Casimir bounds for Mn₆Ni₄ as a supertetrahedron

Sites 1, 2, 3, 4 are Ni²⁺ (s = 1); sites 5…10 are Mn²⁺ (s = 5/2). H = Σ J Sᵢ·Sⱼ over 24 bonds (model values, cm⁻¹):
J = 8 on 1–5, 1–6, 1–7, 2–5, 2–8, 2–9, 3–6, 3–8, 3–10, 4–7, 4–9, 4–10
J = 1 on 5–6, 5–7, 5–8, 5–9, 6–7, 6–8, 6–10, 7–9, 7–10, 8–9, 8–10, 9–10
Bound E₀, the lowest of its 3,779,136 energies, by splitting H into solvable pieces.

Bounds, including those in the coupled state's steps, are rounded outwards (lower ones down, upper ones up). Gaps, the slack and its shares come from the printed numbers.

If H is a sum of pieces, E₀ is at least the sum of their lowest eigenvalues. S(A) sums the spins on the sites A, so S(A)² = Σ s(s+1) + 2Σ Sᵢ·Sⱼ. Two such spins of sizes a and b, coupled to c (written a ⊗ b → c), have S(A)·S(B) = [c(c+1) − a(a+1) − b(b+1)]/2. Images are under the 24 symmetries generated by (2 3)(5 6)(9 10), (3 4)(6 7)(8 9) and (1 2)(6 8)(7 9).

Minimizing each bond, E₀ ≥ −12×8×1×(5/2 + 1) − 12×(5/2)×(5/2 + 1) = −441. That would need S₅·S(1,2,6,7,8,9) = −2×3.5 − 4×8.75 = −42, below its minimum −32.5.

A star is a site with some of its neighbours. A linear program shares the couplings among stars:
  0.5 S₅·S(1,2,6,7,8,9) ≥ −0.5×(5/2)×(12 + 1) = −16.25 [6 images]
  7.5 S₁·S(5,6,7) ≥ −7.5×1×(15/2 + 1) = −63.75; likewise S₂·S(5,8,9), S₃·S(6,8,10) and S₄·S(7,9,10)
Pairs in several pieces get their full J: 7.5 + 0.5 = 8 on 1–5; 2×0.5 = 1 on 5–6 (and pairs equivalent by symmetry). So E₀ ≥ −6×16.25 − 4×63.75 = −352.5. No weights do better: ⟨Sᵢ·Sⱼ⟩ = −17/6 on 1–5, 1–6, 1–7, 2–5, 2–8, 2–9, 3–6, 3–8, 3–10, 4–7, 4–9, 4–10; −161/24 on 5–6, 5–7, 5–8, 5–9, 6–7, 6–8, 6–10, 7–9, 7–10, 8–9, 8–10, 9–10 obeys all such inequalities at this energy. But it makes S(1,5,6,7)² = 28.25 + 2×(−3×17/6 − 3×161/24) = −29, below its minimum 0.75.

Adding triangles and tetrahedra:
  7 S₁·S(5,6,7) ≥ −7×1×(15/2 + 1) = −59.5; likewise S₂·S(5,8,9), S₃·S(6,8,10) and S₄·S(7,9,10)
  0.5 S(1,5,6,7)² ≥ 0.5×(1/2)×(3/2) = 0.375; likewise S(2,5,8,9)², S(3,6,8,10)² and S(4,7,9,10)²
Pairs in several pieces get their full J: 7 + 1 = 8 on 1–5 (and pairs equivalent by symmetry). Subtract the squares' s(s+1) terms, 2×2 + 6×8.75 = 56.5. So E₀ ≥ −4×59.5 + 4×0.375 − 56.5 = −293. Bicliques such as S(5,10)·S(6,7,8,9) gain nothing.

S(A)², S(B)² and S(A)·S(B) commute, so mixed pieces are solvable too, bonded or not:
  8 S₁·S(5,6,7) + 0.5 S(5,6,7)² is least at 1 ⊗ 15/2 → 13/2: 8×(−8.5) + 0.5×63.75 = −36.125 [4 images]
Subtract the squares' s(s+1) terms, 6×8.75 = 52.5. So E₀ ≥ −4×36.125 − 52.5 = −197.

Any state's mean energy bounds E₀ from above. A collinear state with 5…10 down frustrates 5–6, 5–7, 5–8, 5–9, 6–7, 6–8, 6–10, 7–9, 7–10, 8–9, 8–10, 9–10 and gives −12×20 + 12×6.25 = −165. In a coupled state Sᵢ acts as gᵢS(A) (projection theorem), with g = 1 at first. Joining A to B adds the energy K times the product S(A)·S(B), where K = Σ J gᵢgⱼ over the bonds between them:
  Align S(3,4) to 2: g = 1/2.
  Align S(5,8,9) to 15/2: g = 1/3, inner bonds 3×1×6.25 = 18.75.
  Align S(6,7) to 5: g = 1/2, inner bonds 1×6.25 = 6.25.
  S₂ with S(5,8,9), 1 ⊗ 15/2 → 13/2: product (48.75 − 2 − 63.75)/2 = −8.5, K = 3×8×(1/3) = 8, energy −68; g scales by (2 − 8.5)/48.75 = −2/15 and 17/15.
  S(2,5,8,9) with S(6,7), 13/2 ⊗ 5 → 23/2: product (143.75 − 48.75 − 30)/2 = 32.5, K = 4×1×(17/45)×(1/2) = 34/45, energy 221/9; g scales by (48.75 + 32.5)/143.75 = 13/23 and 10/23.
  S₁ with S(2,5…9), 1 ⊗ 23/2 → 21/2: product (120.75 − 2 − 143.75)/2 = −12.5, K = 8×(221/1035) + 2×8×(5/23) = 5368/1035, energy < −64.830; g scales by (2 − 12.5)/120.75 = −2/23 and 25/23.
  S(1,2,5…9) with S₁₀, 21/2 ⊗ 5/2 → 13: product (182 − 120.75 − 8.75)/2 = 26.25, K = 2×1×(125/529) + 2×1×(1105/4761) = 4460/4761, energy < 24.591; g scales by (120.75 + 26.25)/182 = 21/26 and 5/26.
  S(1,2,5…10) with S(3,4), 13 ⊗ 2 → 11: product (132 − 182 − 6)/2 = −28, K = 2×8×(2625/13754)×(1/2) + 2×8×(595/3174)×(1/2) + 2×8×(5/26)×(1/2) > 4.56497, energy < −127.819.
So E₀ ≤ 18.75 + 6.25 − 68 + 221/9 − 64.830 + 24.591 − 127.819 < −186.50, with S = 11.

method | certified E₀ | relative gap to −196.798
24 bonds | ≥ −441.00 | 124%
+ 358 stars | ≥ −352.50 | 79%
+ 24 triangles and tetrahedra | ≥ −293.00 | 49%
+ 66 bicliques | ≥ −293.00 | 49%
4 pieces as above | ≥ −197.00 | 0.10%
SDP, ⟨O†O⟩ ≥ 0 for O linear in the spins (5 moments, <0.1 s) | ≥ −296.60 | 51%
SDP, O quadratic (69 moments, 0.1 s) | ≥ −196.99 | 0.098%
collinear | ≤ −165.00 | 16%
coupled | ≤ −186.50 | 5.2%
matrix-product state (80 multiplets kept, S = 11, 2 s) | ≤ −196.798 | 0

Uncertified ⟨Sᵢ·Sⱼ⟩, averaged over images, in the matrix-product state (coupled state in brackets): −2.81 (−2.72) on 1–5, 6.04 (6.18) on 5–6. The last split's slack, −196.798 + 197 = 0.202, divides among its pieces by how far their means in that state (from unrounded correlations) exceed their minima:
piece | mean | minimum | share with images
8 S₁·S(5,6,7) + 0.5 S(5,6,7)² | −36.0747 | −36.125 | 100%